⁵⁷Ni in the f7/2–p3/2 shell model with a surface delta force, spin 1/2

⁵⁷Ni is modelled as eight protons and nine neutrons outside an inert ⁴⁰Ca core, in the finite basis of the orbits 0f7/2 and 1p3/2 at ε = 0 and 2.1 MeV. They interact only through the surface delta force −4πA δ(Ω₁₂), with all radial integrals set to 1 and A = 0.4 MeV. Bound E, the lowest of the 381 levels with spin I = 1/2.

Bounds are rounded outwards (lower ones down, upper ones up). Gaps come from the printed numbers, and each set of other percentages is rounded to sum to 100%, counting any unlisted rest.

Diagonal elements of the interaction V, in MeV:
f7/2–f7/2, J = 0…7: −1.60, −0.84, −0.38, −0.39, −0.19, −0.38, −0.09, −0.65
f7/2–p3/2, J = 2…5: −0.55, −0.61, −0.05, −1.07 (T = 0) and −0.82, 0, −0.25, 0 (T = 1)
p3/2–p3/2, J = 0…3: −0.80, −0.48, −0.16, −0.48
Between J = 0 pairs in f7/2, p3/2, V ≈ [−1.60, −1.13; −1.13, −0.80].

Average over all determinants of protons (f7/2)⁸, neutrons (f7/2)⁸ (p3/2)¹. Pair counts times means of the unrounded V, isospin 0 then 1, are 36·(−0.5333) + 84·(−0.2286) for f7/2–f7/2 and 4·(−0.6000) + 12·(−0.2000) for f7/2–p3/2. With Σε = 2.1, this centroid, taken without regard to spin, is −41.10.

H is the sum over 136 pairs of V + (ε₁ + ε₂)/16, whose lowest eigenvalues, with their (J, T), are at least −2.319 (0, 1), −1.343 (5, 0), −1.332 (3, 0) and −1.259 (2, 1). So E ≥ 136·(−2.319) ≥ −315.39. By Sasaki's bound one pair state holds at most (17 − 1)/2 = 8 pairs, so filling the multiplets gives E ≥ 24·(−2.319) + 88·(−1.343) + 24·(−1.332) ≥ −205.81.

Minimizing ⟨H⟩ over two-body density matrices that obey necessary conditions gives a lower bound. Coupled to good angular momentum, the matrix has 30 entries, with ⟨I²⟩ = 3/4 and ⟨T²⟩ ≥ 3/4. D, Q and G require ⟨O†O⟩ ≥ 0 for O = aa, a†a† and a†a, and T1 and T2 require ⟨O†O + OO†⟩ ≥ 0 for a†a†a† and a†a†a, in blocks labelled by the rank and isospin of O. Where a row's optimum clearly violates a block not yet imposed, one is named.
conditions | blocks, largest size | E ≥ | gap | violated eigenvalue | time
D | 12, 3 | −191.56 | 6268% | G(1, 0): −11 | 20 ms
DQ | 24, 3 | −62.25 | 880% | G(1, 0): −2.0 | 30 ms
DG | 28, 4 | −48.38 | 302% | Q(3, 0): −0.17 | 40 ms
DQG | 40, 4 | −47.25 | 255% | T2(1/2, 1/2): −0.15 | 40 ms
+T1 | 58, 12 | −47.25 | 255% | T2(1/2, 1/2): −0.15 | 0.1 s
+T2 | 79, 34 | −45.28 | 173% | – | 0.3 s
From above, diagonalization (9,168 states, 12 s) gives −41.14. So −45.28 ≤ E ≤ −41.14 MeV, with the lower bound from the +T2 row, whose own certificate isn't printed. Gaps to that upper bound are shares of 2.40 MeV, the depth of V's lowest eigenvalue.

In the trial state, the DQG certificate's squares make up its gap of 6.11 MeV (G 81%, Q 19%). Of its 16 G blocks, these matter most. Listed, from unrounded values, are the lowest eigenvalue at the DQ optimum, the MeV lost if the block is dropped, its squares' value in the trial state, and the main transitions in its leading square.
block | eigenvalue | loss | value | transitions
(3, 0) | −1.96 | 1.3 | 0.93 | 47% p3/2→f7/2, 24% p3/2→p3/2, 21% f7/2→f7/2
(2, 1) | −0.25 | 0.67 | 1.16 | 60% p3/2→f7/2, 24% f7/2→f7/2, 15% p3/2→p3/2
(3, 1) | −0.34 | 0.45 | 1.17 | 33% p3/2→f7/2, 33% f7/2→f7/2, 28% p3/2→p3/2
(2, 0) | −0.53 | 0.42 | 0.39 | 68% p3/2→f7/2, 28% f7/2→p3/2
(5, 0) | −0.74 | 0.35 | 0.96 | 58% p3/2→f7/2, 25% f7/2→f7/2, 17% f7/2→p3/2
(0, 1) | −0.22 | 0.048 | 0.17 | 92% f7/2→f7/2, 8% p3/2→p3/2
(1, 0) | −1.98 | 0.028 | 0.14 | 89% f7/2→f7/2, 11% p3/2→p3/2

The orbits' occupations (uncertified), and the number of pairs in the fullest J = 0 isotriplet:
optimum | f7/2 | p3/2 | pairs
DQ | 12.80 | 4.20 | 14.15
DQG | 13.11 | 3.89 | 4.13
+T1 | 13.11 | 3.89 | 4.13
+T2 | 13.98 | 3.02 | 3.22
diagonalization | 13.60 | 3.40 | 2.42

The lowest level of each of these spins, with the same H, has these two lower bounds and upper bound:
I | DQG | +T2 | E ≤
1/2 | −47.25 | −45.28 | −41.14
3/2 | −47.18 | −45.36 | −43.64
5/2 | −47.05 | −45.20 | −42.71
7/2 | −46.86 | −44.94 | −42.46
9/2 | −46.59 | −44.60 | −41.68
11/2 | −46.25 | −44.14 | −41.26
13/2 | −45.82 | −43.57 | −40.35
These figures can't order I = 1/2, 5/2, 7/2, 9/2 or 11/2 against I = 3/2. Above the I = 3/2 level, I = 13/2 lies at 0.07 to 5.01 MeV.